Three protons and four neutrons in the 0f7/2 shell with a Gaussian force: bounds on the lowest I = 5/2, T = 1/2 level

Three protons and four neutrons occupy one j = 7/2 orbit, a finite basis of 16 states, as in the simplest model of ⁴⁷V on a ⁴⁰Ca core. In MeV,
H = −2 n₀ − 1.64 n₁ − 1.22 n₂ − 0.93 n₃ − 0.75 n₄ − 0.72 n₅ − 0.65 n₆ − 1.33 n₇,
where n_J counts the pairs of angular momentum J = 0, …, 7 (isospin 1 for even J, 0 for odd). The pair energies come, scaled and rounded, from an attraction ∝ exp(−r²/μ²) that is the same in all partial waves, with μ = 1 in units of the oscillator length. Bound E, the lowest of the 16 levels with total spin I = 5/2 and isospin T = 1/2.

Bounds are rounded outwards (lower ones down, upper ones up), and the certificate's collected terms down. Gaps and percentages come from the printed numbers.

⟨H⟩ depends only on the mean n_J ≥ 0, so minimizing it under any conditions that every state obeys bounds E from below. There are 7·6/2 = 21 pairs, so E ≥ 21·(−2) = −42. Written as a sum over pairs, T² fixes Y = n₀ + n₂ + n₄ + n₆ at T(T + 1)/2 + 3·7·5/8 = 27/2. Likewise I² fixes X = 2 n₁ + 6 n₂ + 12 n₃ + 20 n₄ + 30 n₅ + 42 n₆ + 56 n₇ at I(I + 1) + 7·5·j(j + 1) = 35/4 + 2205/4 = 560. These sum rules give −32.48, at n₀ = 61/6, n₆ = 10/3 and n₇ = 15/2.

The square of the rank-k multipole operator (k = 2, …, 7) can't be negative. Recoupled into pairs, it is G_k = 7 + 2 Σ R_k(J) n_J ≥ 0, with R_k(J) = −8(−1)^J{7/2 7/2 J; 7/2 7/2 k} (a 6j symbol). The isovector one (k ≥ 1) is G′_k = 21 + 2 (Σ_(J even) − 3 Σ_(J odd)) R_k(J) n_J ≥ 0. The SO(5) quasi-spin Casimir gives n₀ = [(7 − v)(15 − v)/4 + t(t + 1) − 3/4]/8 at seniority v and reduced isospin t. State counting allows (v, t) = (3, 3/2), (3, 1/2), (5, 3/2), (5, 1/2) and (7, 1/2), with n₀ = 15/8, 3/2, 1, 5/8 and 0, so n₀ ≤ 15/8.

Of these 14 inequalities the minimum violates seven. Each step imposes the violated one that raises the bound most. Only the closest runners-up are named, and bounds come from the unrounded minima.
1. Imposing n₀ ≤ 15/8 gives E ≥ −26.80, at n₀ = 15/8, n₂ ≈ 9.67, n₆ ≈ 1.95 and n₇ = 15/2. In its place, G₇ (which was −13) would give −27.86, G₃ (which was −14) would give −29.06 and G′₁ (which was −32) would give −29.14.
2. G′₁ = 21 − (126 n₀ − 354 n₁ + 102 n₂ − 234 n₃ + 46 n₄ − 18 n₅ − 42 n₆ + 294 n₇)/63 is −32.1 there. Imposing G′₁ ≥ 0 gives E ≥ −25.52, at n₀ = 15/8, n₁ ≈ 2.34, n₂ ≈ 6.16, n₆ ≈ 5.46 and n₇ ≈ 5.16. In its place, G₇ (which was −5.8) would give −25.73.
3. G₃ = 7 − (462 n₀ + 286 n₁ + 22 n₂ − 186 n₃ − 202 n₄ + 6 n₅ + 238 n₆ − 98 n₇)/231 is −3.7 there. Imposing G₃ ≥ 0 gives E ≥ −24.84, at n₀ = 15/8, n₁ ≈ 2.341, n₂ ≈ 4.476, n₄ ≈ 2.757, n₆ ≈ 4.391 and n₇ ≈ 5.159.
4. G′₂ = 21 + (210 n₀ − 510 n₁ + 98 n₂ − 30 n₃ − 70 n₄ + 330 n₅ − 70 n₆ − 294 n₇)/105 is −1.65 there. Imposing G′₂ ≥ 0 gives E ≥ −24.74, at n₀ = 15/8, n₁ ≈ 2.09, n₂ ≈ 4.72, n₃ ≈ 0.303, n₄ ≈ 2.36, n₆ ≈ 4.54 and n₇ ≈ 5.10.
Now all 14 hold. For a certificate, subtract the conditions with rounded multipliers, collect terms, and give all 21 pairs the lowest coefficient:
H ≥ H − 0.2583 (15/8 − n₀) − 0.1108 G′₁ − 0.2305 G₃ − 0.06029 G′₂ − 0.5399 (Y − 27/2) − 0.01746 (X − 560)
≥ 11.3755 − 1.7196 n₀ − 1.7193 n₁ − 1.7196 n₂ − 1.7195 n₃ − 1.7196 n₄ − 1.4590 n₅ − 1.7195 n₆ − 1.7197 n₇
≥ 11.3755 − 21·1.7197 ≥ −24.74.
Leaving out one group at a time, the linear program falls to −25.52 without the odd-rank G_k, to −25.49 without the G′_k and to −24.98 without seniority, and can spare the even-rank G_k.

Trial states in this sector bound E from above. One of greatest G₂, with n_J ≈ 1.58, 1.12, 4.12, 1.38, 3.01, 0.96, 4.80, 4.04, gives E ≤ −22.73. The best I = 5/2, T = 1/2 vector in 279 determinants (50 ms), with n_J ≈ 1.66, 1.16, 4.00, 1.26, 3.07, 1.07, 4.78, 4.00, gives E ≤ −22.77. The best vector's excess of 1.97 MeV over −24.74 comes from the certificate's terms (multiplier times value in the unrounded state), led by 0.1108·5.01 for G′₁ (28%), 0.06029·8.97 for G′₂ (27%), 0.2305·2.31 for G₃ (27%), 0.2607·1.07 for n₅ (14%) and 0.2583·0.219 for (15/8 − n₀) (3%). The other 1% is rounding and smaller terms.

For O of the form a†a†a† (T1) or a†a†a (T2), the three-body terms of O†O + OO† ≥ 0 cancel, which leaves 37 matrix conditions on the n_J, of size ≤ 8. Step 4 violates 20, above all T2 at rank 5/2 and isospin 3/2. That one implies 34 n₀ − n₁ + 22 n₂ + 48 n₃ + 5 n₄ + 80 n₅ + 31 n₆ − 97 n₇ ≥ 0, where step 4 has −162, and this cut alone gives −24.07. With all 37, a minimum (uncertified) has n_J ≈ 1.88, 1.44, 4.02, 1.03, 2.76, 0.77, 4.85, 4.26.
conditions | E ≥ | gap | time
sum rules | −32.48 | 290% | <1 ms
linear program | −24.74 | 59% | 2 ms
+ T1 | −23.77 | 30% | 30 ms
+ T2 | −23.41 | 19% | 70 ms
Gaps to the upper bound are shares of the 3.35 MeV of binding below −19.42, the mean energy of all T = 1/2 states. So −23.41 ≤ E ≤ −22.77 MeV, with the lower bound from the T2 row, whose own certificate isn't printed.

For 7 nucleons and I = 5/2, each isospin has its own value of Y, and so its own two lower bounds and upper bound:
T | levels | linear program | + T1, T2 | E ≤
1/2 | 16 | −24.74 | −23.41 | −22.77
3/2 | 11 | −23.63 | −22.36 | −21.55
5/2 | 3 | −21.37 | −20.36 | −19.01
This proves that T = 1/2 lies lowest, by at least 0.41 MeV.